A particle in a wavy disc with the harmonics 1 and 2

A hard wall follows (0.8ρ cos t, ρ sin t), with ρ = 1 + 0.3 cos t + 0.2 cos 2t. Bound the lowest eigenvalue λ of the continuum −∇² inside.

Bounds, including those on the sums u and v, are rounded outwards (lower ones down, upper ones up). Percentages come from the printed bounds.

The area is 0.852π, so Faber–Krahn gives λ ≥ 6.787. In polar coordinates, these two sums solve −∇²ψ = k²ψ exactly, for k = 2.58 and 2.66:

u = J₀(2.58r) + 0.7 J₁(2.58r) cos θ + 0.37 J₂(2.58r) cos 2θ − 0.3 J₃(2.58r) cos 3θ
v = J₀(2.66r) + 0.78 J₁(2.66r) cos θ + 0.42 J₂(2.66r) cos 2θ − 0.3 J₃(2.66r) cos 3θ

Along the part of the wall that symmetry doesn't repeat, with each term rounded to three decimals and left out if that gives zero:

t | r, θ | u on the wall | v on the wall
0° | 1.200, 0.0° | −0.291 + 0.212 + 0.180 − 0.098 = 0.003 | −0.318 + 0.206 + 0.203 − 0.103 = −0.012
15° | 1.192, 18.5° | −0.285 + 0.206 + 0.144 − 0.055 = 0.010 | −0.313 + 0.202 + 0.162 − 0.057 = −0.006
30° | 1.162, 35.8° | −0.259 + 0.193 + 0.057 + 0.028 = 0.019 | −0.289 + 0.193 + 0.064 + 0.029 = −0.003
45° | 1.098, 51.3° | −0.198 + 0.174 − 0.039 + 0.075 = 0.012 | −0.232 + 0.180 − 0.045 + 0.079 = −0.018
60° | 1.002, 65.2° | −0.089 + 0.139 − 0.110 + 0.067 = 0.007 | −0.127 + 0.148 − 0.127 + 0.071 = −0.035
75° | 0.893, 77.9° | 0.053 + 0.079 − 0.140 + 0.032 = 0.024 | 0.015 + 0.086 − 0.164 + 0.034 = −0.029
90° | 0.800, 90.0° | 0.187 − 0.136 = 0.051 | 0.151 − 0.160 = −0.009
105° | 0.740, 102.1° | 0.276 − 0.085 − 0.112 − 0.020 = 0.059 | 0.242 − 0.095 − 0.132 − 0.022 = −0.007
120° | 0.715, 114.8° | 0.313 − 0.171 − 0.076 − 0.030 = 0.036 | 0.280 − 0.190 − 0.090 − 0.033 = −0.033
135° | 0.713, 128.7° | 0.316 − 0.254 − 0.026 − 0.028 = 0.008 | 0.283 − 0.283 − 0.030 − 0.030 = −0.060
150° | 0.718, 144.2° | 0.310 − 0.330 + 0.037 − 0.010 = 0.007 | 0.276 − 0.367 + 0.044 − 0.010 = −0.057
165° | 0.720, 161.5° | 0.307 − 0.386 + 0.094 + 0.018 = 0.033 | 0.273 − 0.430 + 0.112 + 0.020 = −0.025
180° | 0.720, 180.0° | 0.306 − 0.407 + 0.118 + 0.032 = 0.049 | 0.273 − 0.453 + 0.140 + 0.035 = −0.005

A fine grid with a bound on the second derivative proves u ≥ 0.0029 and v ≤ −0.0021 on the whole wall. As v(0) = 1, a nodal domain of v lies inside, so λ ≤ 2.66² = 7.0756. If u were negative somewhere inside, that nodal domain would have the level 2.58², and so by Faber–Krahn an area of at least 0.8688π. The area 0.852π is too small. So u is positive, and by Barta λ ≥ 2.58² = 6.6564, which falls short of the first bound. Linear programs for the coefficients, which must leave a margin for the gaps in the grid, give:

highest order | lower | upper | gap/upper | time
0 | 4.0 | 11.4 | 65% | 0.1 s
1 | 5.92 | 9.04 | 35% | 0.3 s
2 | 6.27 | 7.51 | 17% | 0.3 s
4 | 6.70 | 7.03 | 4.7% | 0.4 s
7 | 6.832 | 6.915 | 1.2% | 0.5 s
11 | 6.862 | 6.886 | 0.35% | 0.8 s
17 | 6.8698 | 6.8779 | 0.12% | 1.3 s

The best lower bound, 6.8698, beats Faber–Krahn by 1.2%.